Temple and Schur bounds for Fe₅ as a 5-site fragment of the triangular lattice

All 5 sites are Fe³⁺ (s = 5/2). H = Σ J Sᵢ·Sⱼ over 6 bonds (model values, cm⁻¹):
J = 20 on 1–2, 2–3, 2–4, 3–4, 3–5
J = 18 on 1–3
Bound E(S), the lowest energy of total spin S, and find the ground state's spin.

Bounds are rounded outwards (lower ones down, upper ones up), and the squared elements w and the terms of Schur's sum are rounded up. Errors and differences come from the printed numbers.

With S(…) summing spins, H is H₀ = 20 S(1,4)·S₂ + 20 S(1,2,4,5)·S₃ plus V = −2 S₁·S₃. If S(1,4), S(1,2,4) and S(1,2,4,5) have spins a, b and c, H₀ has Kambe's levels ε = −10 a(a+1) + 10 b(b+1) − 10 c(c+1) + 10 S(S+1) − 175. Also −2 S₁·S₃ ≥ −2×(5/2)×(5/2) = −12.5.

By Weyl, a sector's nth level is at least its nth ε − 12.5; ρ is this bound for n = 2. Its first Kambe state has ⟨H⟩ = η ≥ E, where each bond of V adds J × projection factors × the dot product of the groups it joins. V's squared elements w to other states follow from 6j symbols, and only nonzero ones are listed. Temple gives E ≥ η − Σw/(ρ − η) if η < ρ. The Schur complement gives E ≥ L if L < ρ and Σ w/(ε − 12.5 − L) ≤ η − L.

S = 5/2, 111 multiplets: (a, b, c) = (5, 5/2, 5) at ε = −600, (5, 7/2, 5) at −530, (5, 5/2, 4) at −500, (4, 5/2, 5) at −500, …
  η = −600 − 2×(3/7)×(−15) = −4110/7, between −587.14286 and −587.14285, and ρ = −542.5.
  To (5, 7/2, 5) at −530: w = 2²×675/784 < 3.4439
  To (5, 5/2, 4) at −500: w = 2²×275/196 < 5.6123
  To (4, 5/2, 5) at −500: w = 2²×275/196 < 5.6123
  To (4, 3/2, 4) at −450: w = 2²×3025/1944 < 6.2243
  To (5, 7/2, 4) at −430: w = 2²×25/2352 < 0.042518
  To (4, 7/2, 5) at −430: w = 2²×25/2352 < 0.042518
  To (4, 5/2, 4) at −400: w = 2²×3025/63504 < 0.19054
  To (4, 7/2, 4) at −330: w = 2²×25/190512 < 0.00052491
  Temple: E ≥ −587.14286 − 21.16890091/44.64285 ≥ −587.618.
  Schur: L = −587.421 works, as 3.4439/44.921 + 5.6123/74.921 + 5.6123/74.921 + 6.2243/124.921 + 0.042518/144.921 + 0.042518/144.921 + 0.19054/174.921 + 0.00052491/244.921 ≤ 0.07667 + 0.07491 + 0.07491 + 0.04983 + 0.0003 + 0.0003 + 0.00109 + 0.00001 = 0.27802 ≤ 0.27814.

S = 7/2, 120 multiplets: (a, b, c) = (5, 7/2, 6) at ε = −580, (5, 5/2, 5) at −530, (5, 9/2, 6) at −490, (4, 7/2, 6) at −480, …
  η = −580 − 2×(37/108)×(−35/2), between −568.00926 and −568.00925, and ρ = −542.5.
  To (5, 5/2, 5) at −530: w = 2²×975/704 < 5.5398
  To (5, 9/2, 6) at −490: w = 2²×15925/23328 < 2.7307
  To (4, 7/2, 6) at −480: w = 2²×1225/729 < 6.7216
  To (5, 7/2, 5) at −460: w = 2²×444925/513216 < 3.4678
  To (4, 5/2, 5) at −430: w = 2²×325/192 < 6.7709
  To (4, 9/2, 6) at −390: w = 2²×175/23328 < 0.030007
  To (5, 9/2, 5) at −370: w = 2²×3185/513216 < 0.024824
  To (4, 7/2, 5) at −360: w = 2²×325/8019 < 0.16212
  To (4, 9/2, 5) at −270: w = 2²×35/513216 < 0.00027279
  Temple: E ≥ −568.00926 − 25.44802379/25.50925 ≥ −569.007.
  Schur: L = −568.444 works, as 5.5398/25.944 + 2.7307/65.944 + 6.7216/75.944 + 3.4678/95.944 + 6.7709/125.944 + 0.030007/165.944 + 0.024824/185.944 + 0.16212/195.944 + 0.00027279/285.944 ≤ 0.21353 + 0.04141 + 0.08851 + 0.03615 + 0.05377 + 0.00019 + 0.00014 + 0.00083 + 0.00001 = 0.43454 ≤ 0.43474.

Diagonalization certifies −587.363295 ≤ E(5/2) ≤ −587.363294. Errors from that upper end, relative to η − E ≈ −587.14285 + 587.363294 = 0.220444, with Schur and Ritz keeping the lowest Kambe states exactly:
  Weyl: ≥ −612.5 (11403%)
  Temple: ≥ −587.618 (116%)
  1 state: ≥ −587.421 (26%), ≤ −587.14285 (100%)
  2 states: ≥ −587.402 (18%), ≤ −587.193 (77%)
  4 states: ≥ −587.3709 (3.5%), ≤ −587.315 (22%)
  5 states: ≥ −587.363375 (0.037%), ≤ −587.36252 (0.35%)
  10 states: ≥ −587.363351 (0.026%), ≤ −587.36276 (0.24%)
  17 states: ≥ −587.363297 (<0.01%), ≤ −587.363261 (0.015%)

For other spins Weyl gives E(3/2) ≥ −562.5 from (5, 5/2, 4), E(9/2) ≥ −552.5 from (5, 9/2, 7), E(1/2) ≥ −512.5 from (5, 5/2, 3), and no less for the rest. So S = 5/2 is lowest, by between −568.444 + 587.363294 = 18.919294 and −568.00925 + 587.363295 = 19.354045 cm⁻¹.